A quantum dot of 23 unit cubes in three layers

Layer 1:
· · A B ·
C D E F G
· H · I ·
· · · · ·

Layer 2:
· · J K ·
L M N O ·
· P Q R ·
S T U · ·

Layer 3:
· · · · ·
· · · · ·
· · V W ·
· · · · ·

Layers are stacked along z, with x to the right and y up the page. Bound the lowest eigenvalue λ of the continuum −∇² in the union of A to W, with ψ = 0 on its surface. How much does λ rise when one cube is removed?

Bounds, including those on each rise, are rounded outwards (lower ones down, upper ones up). Gaps and rises come from the printed bounds.

Enlarging the dot lowers λ, so the enclosing 5×4×3 box gives λ ≥ π²(1/25 + 1/16 + 1/9) ≥ 2.108. The ball of the same volume 23, with a radius just under 1.7642, lies lower too (Faber–Krahn), so λ ≥ π²/1.7642² ≥ 3.171. Along a wall-to-wall chord of length ℓ, the kinetic energy is at least π²/ℓ² per unit probability. Summed over the axis-parallel chords through a point, 1/ℓ² is 1/9 + 1/9 + 1/9 = 1/3 in R; 1/16 + 1/16 + 1/4 = 3/8 in N; 1/25 + 1/9 + 1/4 = 361/900 in F; 1/16 + 1/9 + 1/4 = 61/144 in M, O and Q; 1/9 + 1/9 + 1/4 = 17/36 in P; 1/25 + 1/4 + 1/4 = 27/50 in D and E; and no less in A, B, C, G, H, I, J, K, L, S, T, U, V and W. So λ ≥ π²/3 ≥ 3.289.

A plane section, which costs at least its own lowest level (certified separately), can replace two of the chords. Each cube then pays for its section and for the chord normal to it.

normal | sections and their lower bounds | a cheapest cube | λ ≥
x | BFIKORW 3.47; AEJNQUV 4.65; DHMPT 4.69; CL 12.33; G, S 19.73 | F: 3.47 + π²/25 | 3.86
y | CDEFGLMNO 3.05; HIPQRVW 4.45; ABJK 4.93; STU 10.96 | N: 3.05 + π²/16 | 3.66
z | JKLMNOPQRSTU 2.26; ABCDEFGHI 4.12; VW 12.33 | R: 2.26 + π²/9 | 3.35

The inscribed 2×2×2 box ABEFJKNO gives λ ≤ 3π²/4 ≤ 7.403. A better trial state mixes the normalized ground states of four boxes, each extended by zero: u₁ on ABEFJKNO (2×2×2, level 7.403), u₂ on CDEFLMNO (4×1×2, level 12.96), u₃ on BFIKOR (1×3×2, level 13.44) and u₄ on MNOPQR (3×2×1, level 13.44). Where they overlap, (∫uᵢuⱼ, ∫∇uᵢ·∇uⱼ) is (0.360, 2.00) for u₁u₂; (0.486, 2.94) for u₁u₃; (0.154, 0.170) for u₁u₄; (0.171, 0.719) for u₂u₃; (0.321, 1.79) for u₂u₄; (0.174, 0.812) for u₃u₄. These are rounded to the safe side, and ψ = 10u₁ + u₂ + u₃ + 2u₄ has ∫ψ² ≥ 131.402 and ∫|∇ψ|² ≤ 937.906, so λ ≤ 7.138.

Hersch's method gives each shared face its own number p, and adds p∫ψ² over that face to the energy on one side and −p∫ψ² on the other, which changes nothing in total. Each cube then separates into intervals with these Robin coefficients at their ends (∞ at walls), and λ is at least the lowest cube's level. The table gives each interval's two coefficients and its ground state, with rounded constants and coordinates measured within the cube, and adds up the exact levels, each rounded down.

cube | x ends: ground state | y | z | level ≥
A | (∞, 0.2): sin(1.69x) | (−0.9, ∞): sin(0.542(1−y)) | (∞, 0.1): sin(1.63z) | 2.85 + 0.29 + 2.66 = 5.80
B | (−0.2, ∞): sin(1.43(1−x)) | (−0.5, ∞): sin(1.17(1−y)) | (∞, 0): sin(πz/2) | 2.05 + 1.35 + 2.46 = 5.86
C | (∞, −2.5): sinh(2.46x) | (∞, ∞): sin(πy) | (∞, −0.1): sin(1.50z) | −6.08 + 9.86 + 2.26 = 6.04
D | (2.5, −1): sinh(0.822x + 0.34) | (1.7, ∞): sin(2.22(1−y)) | (∞, −0.4): sin(1.26z) | −0.68 + 4.94 + 1.59 = 5.85
E | (1, 0): cos(0.860(1−x)) | (∞, 0.9): sin(1.99y) | (∞, −0.6): sin(1.05z) | 0.74 + 3.97 + 1.10 = 5.81
F | (0, 3.7): cos(1.25x) | (2, 0.5): cos(1.34y − 0.98) | (∞, 0): sin(πz/2) | 1.55 + 1.79 + 2.46 = 5.80
G | (−3.7, ∞): sinh(3.70(1−x)) | (∞, ∞): sin(πy) | (∞, ∞): sin(πz) | −13.66 + 9.86 + 9.86 = 6.06
H | (∞, ∞): sin(πx) | (∞, −1.7): sinh(1.55y) | (∞, −1.4): sinh(1.14z) | 9.86 − 2.42 − 1.31 = 6.13
I | (∞, ∞): sin(πx) | (∞, −2): sinh(1.92y) | (∞, −1): z | 9.86 − 3.67 = 6.19
J | (∞, 0.3): sin(1.74x) | (−0.8, ∞): sin(0.759(1−y)) | (−0.1, ∞): sin(1.50(1−z)) | 3.03 + 0.57 + 2.26 = 5.86
K | (−0.3, ∞): sin(1.35(1−x)) | (−0.4, ∞): sin(1.26(1−y)) | (0, ∞): cos(πz/2) | 1.82 + 1.59 + 2.46 = 5.87
L | (∞, −2.6): sinh(2.57x) | (∞, ∞): sin(πy) | (0.1, ∞): sin(1.63(1−z)) | −6.61 + 9.86 + 2.66 = 5.91
M | (2.6, −1.2): sinh(1.10x + 0.45) | (0.8, ∞): sin(1.96(1−y)) | (0.4, ∞): sin(1.79(1−z)) | −1.21 + 3.83 + 3.20 = 5.82
N | (1.2, 0): cos(0.918(1−x)) | (0.9, 0.8): cos(1.22y − 0.64) | (0.6, ∞): sin(1.88(1−z)) | 0.84 + 1.48 + 3.53 = 5.85
O | (0, ∞): cos(πx/2) | (0.6, 0.4): cos(0.956y − 0.56) | (0, ∞): cos(πz/2) | 2.46 + 0.91 + 2.46 = 5.83
P | (∞, −0.4): sin(1.26x) | (2, −0.8): sinh(0.536y + 0.27) | (1.4, ∞): sin(2.15(1−z)) | 1.59 − 0.29 + 4.61 = 5.91
Q | (0.4, 0): cos(0.593(1−x)) | (2.8, −0.9): sinh(0.619y + 0.22) | (∞, 2.8): sin(2.43z) | 0.35 − 0.39 + 5.89 = 5.85
R | (0, ∞): cos(πx/2) | (∞, −0.6): sin(1.05y) | (1, 2.1): cos(1.52z − 0.58) | 2.46 + 1.10 + 2.32 = 5.88
S | (∞, −3.7): sinh(3.70x) | (∞, ∞): sin(πy) | (∞, ∞): sin(πz) | −13.66 + 9.86 + 9.86 = 6.06
T | (3.7, −0.8): sinh(0.175x + 0.047) | (∞, −2): sinh(1.92y) | (∞, ∞): sin(πz) | −0.04 − 3.67 + 9.86 = 6.15
U | (0.8, ∞): sin(1.96(1−x)) | (∞, −2.8): sinh(2.78y) | (∞, ∞): sin(πz) | 3.83 − 7.72 + 9.86 = 5.97
V | (∞, 0.9): sin(1.99x) | (∞, ∞): sin(πy) | (−2.8, ∞): sinh(2.78(1−z)) | 3.97 + 9.86 − 7.72 = 6.11
W | (−0.9, ∞): sin(0.542(1−x)) | (∞, ∞): sin(πy) | (−2.1, ∞): sinh(2.03(1−z)) | 0.29 + 9.86 − 4.12 = 6.03

Hence λ ≥ 5.80, set by A and F, which beats the planes' 3.86. Subdividing tightens this. Each row below uses the optimal p on its grid for the lower bound, and Rayleigh–Ritz with piecewise triquadratic functions for the upper one. Graded parts grow as 1:3:5 from both ends.

parts per side | numbers p | functions | lower | upper | gap/upper | time
1 | 35 | 73 | 5.86 | 6.66 | 12% | 10 ms
2 equal | 416 | 979 | 6.13 | 6.55 | 6.4% | 50 ms
4 equal | 3872 | 9703 | 6.31 | 6.51 | 3.1% | 1.0 s
4 graded | 3872 | 9703 | 6.36 | 6.50 | 2.2% | 1.0 s
6 graded | 13680 | 35003 | 6.421 | 6.487 | 1.0% | 10 s

Removing a cube can only raise λ. The same method encloses the new level, here for seven of the cubes, favouring the well-occupied ones, beside the (uncertified) probability that each held before. Rises are measured from [6.421, 6.487].

removed | probability | lower | upper | rise
A | 7.9% | 7.74 | 8.05 | 19% to 26%
B | 7.4% | 7.55 | 7.88 | 16% to 23%
E | 13% | 8.95 | 9.27 | 37% to 45%
F, which cuts off G | 13% | 8.17 | 8.51 | 25% to 33%
N | 18% | 9.64 | 9.93 | 48% to 55%
O | 15% | 8.47 | 8.82 | 30% to 38%
R | 2.1% | 6.74 | 6.86 | 3.9% to 6.9%